Bosons at fillings 1, 3/2 and 20 of the lowest Landau level, with dipolar repulsion

Spinless bosons on the infinite plane are confined to the lowest Landau level, with ν particles per flux quantum. Lengths are in magnetic lengths. Parallel dipoles stand side by side in a frozen Gaussian transverse state with oscillator length 1. The net contact term is tuned to zero, and the rest falls as 1/r³. The pair potential is v(r) = (4/√π) ∫₀^∞ s² exp(−s²r²) ds/(1 + 2s²)^(3/2). We bound ε, the least interaction energy per particle less the uniform mean field, in this projected model.

Bounds are rounded outwards: lower ones and their terms down, and upper ones (the trial states' energies) up. Gaps and percentages come from the printed numbers.

The guiding centres Rⱼ have a structure factor s = ⟨|Σⱼ exp(ik·Rⱼ)|²⟩/N ≥ 0, averaged over angles and without the mean density's peak. Write x = k² and [f] = ∫s f exp(−x/2) dx. A particle has on average aₘ = 2ν − 2(−1)ᵐ + [Lₘ] ≥ 0 partners of relative angular momentum m, with Laguerre's Lₘ(x). The statistics make aₘ = 0 for odd m. With U = v̂/(4π), ε = ε₀ + [U]/2, where ε₀ = −½∫U exp(−x/2) dx = −0.1330, rounded down. Since s ≥ 0, any W ≤ U has [W] ≤ [U]. A certificate is a W whose moment the constraints bound from below. Interval arithmetic proves each inequality for all x > 0.

ν = 1.
W = −0.0107L₁ + 0.0026L₃ + 0.0016L₄ + 0.0006L₅ = −0.0059 − 0.0065x + 0.0234x²/2 − 0.015x³/6 + 0.0046x⁴/24 − 0.0006x⁵/120 ≤ U

x | 0.5 | 1 | 2 | 4 | 6.5 | 10 | 14
U | 0.1813 | 0.1374 | 0.0966 | 0.0627 | 0.0443 | 0.0316 | 0.0239
W | −0.0065 | −0.0030 | 0.0108 | 0.0392 | 0.0437 | 0.0158 | 0.0102

So [W] = 0.0182 + 0.0118ν + 0.0016a₄, and ε ≥ −0.1330 + 0.0150 = −0.1180.

ν = 3/2.
W = −0.0104L₁ + 0.0023L₃ + 0.0014L₄ + 0.0005L₅ = −0.0062 − 0.0046x + 0.0203x²/2 − 0.0129x³/6 + 0.0039x⁴/24 − 0.0005x⁵/120 ≤ U

x | 0.5 | 1 | 2 | 4 | 6.7 | 10 | 14.5
U | 0.1813 | 0.1374 | 0.0966 | 0.0627 | 0.0433 | 0.0316 | 0.0232
W | −0.0062 | −0.0026 | 0.0105 | 0.0375 | 0.0432 | 0.0211 | 0.0192

So [W] = 0.018 + 0.0124ν + 0.0014a₄, and ε ≥ −0.1330 + 0.0183 = −0.1147.

ν = 20.
W = −0.0078L₁ + 0.0015L₃ = −0.0063 + 0.0033x + 0.0045x²/2 − 0.0015x³/6 ≤ U

x | 0.5 | 1 | 2 | 4 | 7.4 | 10 | 15
U | 0.1813 | 0.1374 | 0.0966 | 0.0627 | 0.0401 | 0.0316 | 0.0225
W | −0.0041 | −0.0010 | 0.0073 | 0.0269 | 0.0400 | 0.0017 | −0.2943

So [W] = 0.0126 + 0.0126ν, and ε ≥ −0.1330 + 0.1323 = −0.0007.

From above, a condensate with one vortex in each cell of area 2π has ε = νΣU(G²) exp(−G²/2), over nonzero reciprocal vectors. The triangular lattice's first shells, of six each, have G² = 4π/√3 times 1, 3 and 4, where U = 0.04073, 0.01625 and 0.01252. The table sums all shells, unrounded.

State | ν = 1 | ν = 3/2 | ν = 20
triangular vortex lattice | 0.007 | 0.010 | 0.130
square vortex lattice | 0.009 | 0.013 | 0.161

Optimized lower bounds follow, first from the pair constraints up to a given m, and last with one group of them left out.

Constraints | ν = 1 | ν = 3/2 | ν = 20 | Time
s ≥ 0 alone | −0.133 | −0.133 | −0.133 | –
m ≤ 1 | −0.133 | −0.133 | −0.133 | 0.03 s
m ≤ 3 | −0.121 | −0.118 | −0.001 | 0.02 s
m ≤ 5 | −0.118 | −0.115 | 0.004 | 0.02 s
m ≤ 7 | −0.118 | −0.115 | 0.004 | 0.04 s
m ≤ 11 | −0.118 | −0.115 | 0.005 | 0.03 s
m ≤ 15 | −0.118 | −0.114 | 0.005 | 0.05 s
m ≤ 19 | −0.118 | −0.114 | 0.005 | 0.06 s
m ≤ 19 without the statistics' zeros | −0.133 | −0.133 | −0.133 | –
m ≤ 19 without aₘ ≥ 0 | −0.120 | −0.117 | 0.003 | –

With gaps relative to |ε₀|:
At ν = 1, −0.118 ≤ ε ≤ 0.007 (94%).
At ν = 3/2, −0.114 ≤ ε ≤ 0.010 (93%).
At ν = 20, 0.005 ≤ ε ≤ 0.130 (94%).

The first amplitudes at the relaxations' optima are uncertified, and 0 means under 0.0005.

m | 0 | 2 | 4 | 6
pseudopotential Vₘ | 0.171 | 0.0291 | 0.0127 | 0.00744
ν = 1: aₘ with pair constraints | 0.72 | 7.38 | 0 | 4.36
in the best trial state | 2.32 | 6.13 | 0 | 8.57
ν = 3/2: aₘ with pair constraints | 1.87 | 10.47 | 0 | 8.32
in the best trial state | 3.48 | 9.20 | 0 | 12.86
ν = 20: aₘ with pair constraints | 44.77 | 123.97 | 0 | 165.88
in the best trial state | 46.38 | 122.63 | 0 | 171.42